Lehmann's and Ritz's bounds from two functions for a quadratic-plus-quartic potential in two dimensions

(a) A particle in two dimensions has H = −∇² + V with V = r⁴/20 + r²/4 (ħ²/2m = 1). E₀ < E₁ < … are its levels with angular momentum ℓ = 2. Enclose E₀ and E₁ with 2 × 2 matrices.
(b) As in (a), with V = r⁴/5 + r²/4.

Bounds, including those on roots, are rounded outwards (lower ones down, upper ones up). Percentage gaps come from the rounded numbers as printed.

(a) Writing ψ = r²e^(2iθ)f(r) makes f a radial function in 6 dimensions, with ∇²f = f″ + 5f′/r and weight r⁵.

The harmonic potential V₀ = r² has levels eₙ = 4n + 6. Since
  V − V₀ + 17/6 = r⁴/20 − 3r²/4 + 17/6 = (1/20)(r² − 15/2)² + 1/48 ≥ 0
min–max gives E₂ ≥ 14 − 17/6 = 67/6.

Put K = H − 67/6, and take χ₁ = φ = e^(−r²/2) and χ₂ = r²φ. Then Kχ₁ = (r⁴/20 − 3r²/4 − 31/6)φ and Kχ₂ = (r⁶/20 − 3r⁴/4 − 7r²/6 − 12)φ. Averaging over the normalized φ², ⟨rⁿ⁺²⟩/⟨rⁿ⟩ = (n + 6)/2, so ⟨r²⟩ = 3, ⟨r⁴⟩ = 12, ⟨r⁶⟩ = 60, ⟨r⁸⟩ = 360, ⟨r¹⁰⟩ = 2520 and ⟨r¹²⟩ = 20160. Then
  A₁₁ = (χ₁, Kχ₁) = ⟨r⁴/20 − 3r²/4 − 31/6⟩ = 3/5 − 9/4 − 31/6 = −409/60
  A₁₂ = (χ₁, Kχ₂) = ⟨r⁶/20 − 3r⁴/4 − 7r²/6 − 12⟩ = 3 − 9 − 7/2 − 12 = −43/2
  A₂₂ = (χ₂, Kχ₂) = ⟨r⁸/20 − 3r⁶/4 − 7r⁴/6 − 12r²⟩ = 18 − 45 − 14 − 36 = −77
  B₁₁ = (Kχ₁, Kχ₁) = ⟨r⁸/400 − 3r⁶/40 + 11r⁴/240 + 31r²/4 + 961/36⟩ = 9/10 − 9/2 + 11/20 + 93/4 + 961/36 = 8441/180
  B₁₂ = (Kχ₁, Kχ₂) = ⟨r¹⁰/400 − 3r⁸/40 + 59r⁶/240 + 83r⁴/20 + 541r²/36 + 62⟩ = 63/10 − 27 + 59/4 + 249/5 + 541/12 + 62 = 2264/15
  B₂₂ = (Kχ₂, Kχ₂) = ⟨r¹²/400 − 3r¹⁰/40 + 107r⁸/240 + 11r⁶/20 + 697r⁴/36 + 28r² + 144⟩ = 252/5 − 189 + 321/2 + 33 + 697/3 + 84 + 144 = 15457/30
and the overlaps are S = [[1, 3], [3, 12]]. A is negative definite, with determinant 1879/30.

Write E = 67/6 − s. Ritz's det(A + sS) = 0 is 90s² − 894s + 1879 = 0, with roots of at least 6.9134 and 3.0198. Lehmann's det(B + sA) = 0 is 338220s² − 3417729s + 7455833 = 0, with roots of at most 6.919 and 3.1861. The latter is Ritz's method for 1/K on the vectors Kχ, and gives lower bounds on E₀ and E₁, since K has no third negative level.

So 4.2476 ≤ E₀ ≤ 4.2533 and 7.9805 ≤ E₁ ≤ 8.1469, gaps of 0.15% and 4.4% of the numerical spacing. The uncertified numerical values are 4.24885 and 8.06314.

(b) The harmonic potential V₀ = 9r²/4 has levels eₙ = (3/2)(4n + 6). Since
  V − V₀ + 5 = r⁴/5 − 2r² + 5 = (1/5)(r² − 5)² ≥ 0
min–max gives E₂ ≥ 21 − 5 = 16.

Put K = H − 16, and take χ₁ = φ = e^(−3r²/4) and χ₂ = r²φ. Then Kχ₁ = (r⁴/5 − 2r² − 7)φ and Kχ₂ = (r⁶/5 − 2r⁴ − r² − 12)φ. Averaging over the normalized φ², ⟨rⁿ⁺²⟩/⟨rⁿ⟩ = (n + 6)/3, so ⟨r²⟩ = 2, ⟨r⁴⟩ = 16/3, ⟨r⁶⟩ = 160/9, ⟨r⁸⟩ = 640/9, ⟨r¹⁰⟩ = 8960/27 and ⟨r¹²⟩ = 143360/81. Then
  A₁₁ = (χ₁, Kχ₁) = ⟨r⁴/5 − 2r² − 7⟩ = 16/15 − 4 − 7 = −149/15
  A₁₂ = (χ₁, Kχ₂) = ⟨r⁶/5 − 2r⁴ − r² − 12⟩ = 32/9 − 32/3 − 2 − 12 = −190/9
  A₂₂ = (χ₂, Kχ₂) = ⟨r⁸/5 − 2r⁶ − r⁴ − 12r²⟩ = 128/9 − 320/9 − 16/3 − 24 = −152/3
  B₁₁ = (Kχ₁, Kχ₁) = ⟨r⁸/25 − 4r⁶/5 + 6r⁴/5 + 28r² + 49⟩ = 128/45 − 128/9 + 32/5 + 56 + 49 = 4501/45
  B₁₂ = (Kχ₁, Kχ₂) = ⟨r¹⁰/25 − 4r⁸/5 + 12r⁶/5 + 68r⁴/5 + 31r² + 84⟩ = 1792/135 − 512/9 + 128/3 + 1088/15 + 62 + 84 = 29374/135
  B₂₂ = (Kχ₂, Kχ₂) = ⟨r¹²/25 − 4r¹⁰/5 + 18r⁸/5 − 4r⁶/5 + 49r⁴ + 24r² + 144⟩ = 28672/405 − 7168/27 + 256 − 128/9 + 784/3 + 48 + 144 = 202672/405
and the overlaps are S = [[1, 2], [2, 16/3]]. A is negative definite, with determinant 23332/405.

Write E = 16 − s. Ritz's det(A + sS) = 0 is 135s² − 1944s + 5833 = 0, with roots of at least 10.1381 and 4.2618. Lehmann's det(B + sA) = 0 is 87495s² − 1293592s + 4116233 = 0, with roots of at most 10.1496 and 4.6353.

So 5.8504 ≤ E₀ ≤ 5.8619 and 11.3647 ≤ E₁ ≤ 11.7382, gaps of 0.20% and 6.5% of the numerical spacing. The uncertified numerical values are 5.85346 and 11.56182.